Frustration among ten commuting Pauli strings on five qubits

Each site has a spin ½ with Pauli matrices X, Y, Z, and a string is a product of these. Using the relations among its commuting terms, find the lowest eigenvalue E₀ of
  (a) H = −Y₁Z₂ − 2Y₃Z₄ + 2Y₃X₅ − 2Z₄X₅ + 2X₁Y₂Z₄ − 2X₁Y₂X₅ − Z₁X₂X₅ − Y₁Z₂Y₃X₅ − Z₂X₃X₄Y₅ − 2Z₂X₃Y₄Z₅
  (b) H = −2X₁Y₂ − 4Y₃X₄ − 4Y₃X₅ − 2X₄X₅ − 3Y₁X₂Y₃ − 5Z₁Z₂X₄ − 2Z₁Z₂X₅ + 4X₁Y₂Y₃X₅ + 3X₁X₃Y₄Z₅ − 4X₁Z₃Z₄Z₅
  (c) H = 2X₁Y₂ + 5X₃Z₄ − 3X₃X₅ − 3Z₄X₅ + 2Z₁Z₂X₃ − 5Y₁X₂X₃ − 5Z₁Z₂Z₄ − 4Z₁Z₂X₅ − 4Y₁X₂X₅ − 2Y₂Y₃X₄Y₅

(a) Give each string the sign that H favours: g₁ = Y₁Z₂, g₂ = Y₃Z₄, g₃ = −Y₃X₅, g₄ = Z₄X₅, g₅ = −X₁Y₂Z₄, g₆ = X₁Y₂X₅, g₇ = Z₁X₂X₅, g₈ = Y₁Z₂Y₃X₅, g₉ = Z₂X₃X₄Y₅, g₁₀ = Z₂X₃Y₄Z₅. With the projectors uₖ = (1 − gₖ)/2,
  H = −16 + 2u₁ + 4u₂ + 4u₃ + 4u₄ + 4u₅ + 4u₆ + 2u₇ + 2u₈ + 2u₉ + 4u₁₀.

Where a product is −1, at least one factor is −1. Among the frustrated products are
  g₁g₃g₈ = (−Y₁Z₂Y₃X₅)(Y₁Z₂Y₃X₅) = −1, so u₁ + u₃ + u₈ ≥ 1
  g₄g₅g₆ = (−X₁Y₂X₅)(X₁Y₂X₅) = −1, so u₄ + u₅ + u₆ ≥ 1
With weights 2 and 4 they add up to 2u₁ + 2u₃ + 4u₄ + 4u₅ + 4u₆ + 2u₈ ≥ 6. No coefficient exceeds H's, so E₀ ≥ −16 + 6 = −10.

The strings g₁, g₂, g₃, g₅ and g₉ are independent, so some state has g₁ = −1, g₂ = g₃ = g₅ = g₉ = 1. In it
  g₄ = −g₂g₃ = −1
  g₆ = g₂g₃g₅ = 1
  g₇ = −g₁g₂g₃g₅ = 1
  g₈ = −g₁g₃ = 1
  g₁₀ = g₂g₃g₉ = 1
It pays for g₁ and g₄, and has energy −16 + 2 + 4 = −10. The bounds meet, so E₀ = −10.

(b) Let g₁ = X₁Y₂, g₂ = Y₃X₄, g₃ = Y₃X₅, g₄ = X₄X₅, g₅ = Y₁X₂Y₃, g₆ = Z₁Z₂X₄, g₇ = Z₁Z₂X₅, g₈ = −X₁Y₂Y₃X₅, g₉ = −X₁X₃Y₄Z₅, g₁₀ = X₁Z₃Z₄Z₅. Then
  H = −33 + 4u₁ + 8u₂ + 8u₃ + 4u₄ + 6u₅ + 10u₆ + 4u₇ + 8u₈ + 6u₉ + 8u₁₀.

Among the frustrated products are
  g₁g₃g₈ = (X₁Y₂Y₃X₅)(−X₁Y₂Y₃X₅) = −1, so u₁ + u₃ + u₈ ≥ 1
  g₂g₉g₁₀ = (−X₁Z₃Z₄Z₅)(X₁Z₃Z₄Z₅) = −1, so u₂ + u₉ + u₁₀ ≥ 1
  g₅g₇g₈ = (X₁Y₂Y₃X₅)(−X₁Y₂Y₃X₅) = −1, so u₅ + u₇ + u₈ ≥ 1
With weights 4, 6 and 4 they add up to 4u₁ + 6u₂ + 4u₃ + 4u₅ + 4u₇ + 8u₈ + 6u₉ + 6u₁₀ ≥ 14, so E₀ ≥ −33 + 14 = −19.

The strings g₁, g₂, g₃, g₅ and g₉ are independent, so some state has g₁ = g₂ = g₃ = g₅ = 1, g₉ = −1. In it
  g₄ = g₂g₃ = 1
  g₆ = g₁g₂g₅ = 1
  g₇ = g₁g₃g₅ = 1
  g₈ = −g₁g₃ = −1
  g₁₀ = −g₂g₉ = 1
It pays for g₈ and g₉, and has energy −33 + 8 + 6 = −19. The bounds meet, so E₀ = −19.

(c) Let g₁ = −X₁Y₂, g₂ = −X₃Z₄, g₃ = X₃X₅, g₄ = Z₄X₅, g₅ = −Z₁Z₂X₃, g₆ = Y₁X₂X₃, g₇ = Z₁Z₂Z₄, g₈ = Z₁Z₂X₅, g₉ = Y₁X₂X₅, g₁₀ = Y₂Y₃X₄Y₅. Then
  H = −35 + 4u₁ + 10u₂ + 6u₃ + 6u₄ + 4u₅ + 10u₆ + 10u₇ + 8u₈ + 8u₉ + 4u₁₀.

Among the frustrated products are
  g₁g₈g₉ = (−Y₁X₂X₅)(Y₁X₂X₅) = −1, so u₁ + u₈ + u₉ ≥ 1
  g₂g₃g₄ = (−Z₄X₅)(Z₄X₅) = −1, so u₂ + u₃ + u₄ ≥ 1
  g₃g₅g₈ = (−Z₁Z₂X₅)(Z₁Z₂X₅) = −1, so u₃ + u₅ + u₈ ≥ 1
  g₂g₄g₆g₉ = (−X₃X₅)(Y₁X₂X₃)(Y₁X₂X₅) = (−Y₁X₂X₅)(Y₁X₂X₅) = −1, so u₂ + u₄ + u₆ + u₉ ≥ 1
With weights 4, 2, 4 and 4 they add up to 4u₁ + 6u₂ + 6u₃ + 6u₄ + 4u₅ + 4u₆ + 8u₈ + 8u₉ ≥ 14, so E₀ ≥ −35 + 14 = −21.

The strings g₁, g₂, g₃, g₅ and g₁₀ are independent, so some state has g₁ = g₂ = g₃ = g₅ = g₁₀ = 1. In it
  g₄ = −g₂g₃ = −1
  g₆ = g₁g₅ = 1
  g₇ = g₂g₅ = 1
  g₈ = −g₃g₅ = −1
  g₉ = g₁g₃g₅ = 1
It pays for g₄ and g₈, and has energy −35 + 6 + 8 = −21. The bounds meet, so E₀ = −21.